Building a superpotential for a Gaussian shell, one function at a time

In the continuum in three dimensions, H = −∇² + V(r) (ħ = 1, mass ½), with V(r) = −40e^(−(r − 2)²). Bound the lowest level E with ℓ = 0 and with ℓ = 1 by factorizing H. Errors are relative to the binding energy.

Bounds are rounded outwards (lower ones down, upper ones up). Errors come from the printed numbers, unless stated otherwise.

For ℓ = 0 and any φ(r), let A = d/dr − 1/r + φ. On reduced radial functions H = A†A + L, where L = V + φ′ + 2φ/r − φ², so E ≥ inf L (Barta), as A†A ≥ 0. If the solution of Au = 0 has a finite norm and energy, it gives the upper bound ⟨L⟩. Maximizing inf L is a convex problem. Of 27 candidate terms, each step adds the one that does best and can be rounded and proved in interval arithmetic, with near ties going to the shorter formula. A few of the others, picked by rank, are compared with it, using unrounded and uncertified optima. The tables give each step's bounds, L at a few radii, and the time to round and prove the lower bound. Errors are measured from the middle of the node count's interval.

1. Alone, r e^(−r²) leaves an error of 15%. Using r/√(25 + r²) instead would make it about the same, and using r/(25 + r²) instead would make it 1.1 times as large. With φ = −10r e^(−r²), L = −40e^(−(r − 2)²) − 30e^(−r²) + 20r²e^(−r²) − 100r²e^(−2r²) ≥ −39.3, tightest at r ≈ 0.57 and 2.0.
2. Adding r/√(25 + r²) removes 19% of the error. That gain would be 94% as large with r/(25 + r²), 74% with 1/√r and 54% with 1/r. With φ = −10r e^(−r²) + 3r/√(25 + r²), L = 9/√(25 + r²) − 9r²/(25 + r²) − 3r²/(25 + r²)^(3/2) − 40e^(−(r − 2)²) − 30e^(−r²) + 20r²e^(−r²) + 60r²e^(−r²)/√(25 + r²) − 100r²e^(−2r²) ≥ −38.3, tightest at r ≈ 2.1. Here u = r exp(−3√(25 + r²) − 5e^(−r²)).
3. Adding r e^(−0.25r²) removes 28% of the error. That gain would be 82% as large with r e^(−r), under 1% with 1/√r and under 1% with a constant. With φ = −8r e^(−r²) + 6r/√(25 + r²) − 2r e^(−0.25r²), φ′ = (16r² − 8)e^(−r²) + 150/(25 + r²)^(3/2) + (r² − 2)e^(−0.25r²) and L ≥ −37.1, tightest at r ≈ 2.0.
4. Adding r e^(−0.5r) removes 92% of the error. That gain would be 97% as large with r/√(4 + r²). With φ = −6r e^(−r²) − 5.8r/√(25 + r²) − 15.28r e^(−0.25r²) + 19.147r e^(−0.5r), φ′ = (12r² − 6)e^(−r²) − 145/(25 + r²)^(3/2) + 7.64(r² − 2)e^(−0.25r²) + 9.5735(2 − r)e^(−0.5r) and L ≥ −34.3, tightest at r ≈ 1.1, 2.0 and 3.4.
5. Adding r/(1 + r²) removes 95% of the error. That gain would be 95% as large with r/√(1 + r²). With φ = 3.5r e^(−r²) − 4.7r/√(25 + r²) − 11.7r e^(−0.25r²) + 26.296r e^(−0.5r) − 21.5527r/(1 + r²), φ′ = (3.5 − 7r²)e^(−r²) − 117.5/(25 + r²)^(3/2) + 5.85(r² − 2)e^(−0.25r²) + 13.148(2 − r)e^(−0.5r) + 21.5527(1 + r)(r − 1)/(1 + r²)² and L ≥ −34.065, tightest at r ≈ 1.6, 2.1 and 3.0.

A validated node count gives −34.0525 < E < −34.0524.
step | lower | error | upper | error | L(1) | L(1.7) | L(2) | L(2.3) | L(3) | time
1 | −39.3 | 15% | u ∉ L² | – | −31.9 | −35.9 | −39.2 | −36.2 | −14.7 | 30 ms
2 | −38.3 | 12% | −31.3 | 8.1% | −26.2 | −33.4 | −38.0 | −35.9 | −15.7 | 60 ms
3 | −37.1 | 8.9% | −32.8 | 3.7% | −29.1 | −33.8 | −37.0 | −34.8 | −17.6 | 0.1 s
4 | −34.3 | 0.73% | u ∉ L² | – | −34.20 | −34.04 | −34.29 | −33.89 | −33.59 | 0.2 s
5 | −34.065 | 0.037% | u ∉ L² | – | −33.384 | −34.060 | −34.061 | −34.055 | −34.064 | 0.3 s

Refitting without one term multiplies the final unrounded error by 5.8 (r e^(−r²)), 2.0 (r/√(25 + r²)), 14 (r e^(−0.25r²)), 97 (r e^(−0.5r)) and 21 (r/(1 + r²)). At step 5 the dual optimum (uncertified), the lowest-energy distribution that these terms can't rule out, puts probabilities 0.319, 0.655 and 0.026 at r ≈ 1.60, 2.16 and 2.99. Its ⟨r⟩ ≈ 2.00 and ⟨V⟩ ≈ −36.8 compare with the true 2.00 and −36.8.

For ℓ = 1, L = V + φ′ + 4φ/r − φ².

1. Alone, r/√(25 + r²) leaves an error of 15%. Using r/(25 + r²) instead would make it about the same, and using r e^(−0.04r²) instead would make it about the same. With φ = 3r/√(25 + r²), L = 15/√(25 + r²) − 9r²/(25 + r²) − 3r²/(25 + r²)^(3/2) − 40e^(−(r − 2)²) ≥ −38.6, tightest at r ≈ 2.0. Here u = r² exp(−3√(25 + r²)).
2. Adding r e^(−r) removes 24% of the error. That gain would be 99% as large with r e^(−0.25r²). With φ = 6r/√(25 + r²) − 5r e^(−r), L = 30/√(25 + r²) − 36r²/(25 + r²) − 6r²/(25 + r²)^(3/2) − 25e^(−r) + 5r e^(−r) + 60r²e^(−r)/√(25 + r²) − 25r²e^(−2r) − 40e^(−(r − 2)²) ≥ −37.4, tightest at r ≈ 2.0. Here u = r² exp(−6√(25 + r²) − 5e^(−r) − 5r e^(−r)).
3. Adding r/√(0.25 + r²) removes 75% of the error. That gain would be 88% as large with e^(−0.2r). With φ = −48r/√(25 + r²) − 81.6r e^(−r) + 42.23r/√(0.25 + r²), φ′ = −1200/(25 + r²)^(3/2) + 81.6(r − 1)e^(−r) + 84.46/(1 + 4r²)^(3/2) and L ≥ −34.5, tightest at r ≈ 0 and 2.1.

A validated node count gives −33.517 < E < −33.516.
step | lower | error | upper | error | L(1) | L(1.7) | L(2) | L(2.3) | L(3) | time
1 | −38.6 | 15% | −27.4 | 18% | −12.1 | −34.7 | −38.5 | −35.5 | −14.7 | 20 ms
2 | −37.4 | 12% | −31.0 | 7.5% | −16.7 | −34.2 | −37.4 | −34.5 | −15.8 | 50 ms
3 | −34.5 | 2.9% | u ∉ L² | – | −25.61 | −33.11 | −34.44 | −33.87 | −28.67 | 0.2 s

These factorizations alone put the excitation energy below 3.1.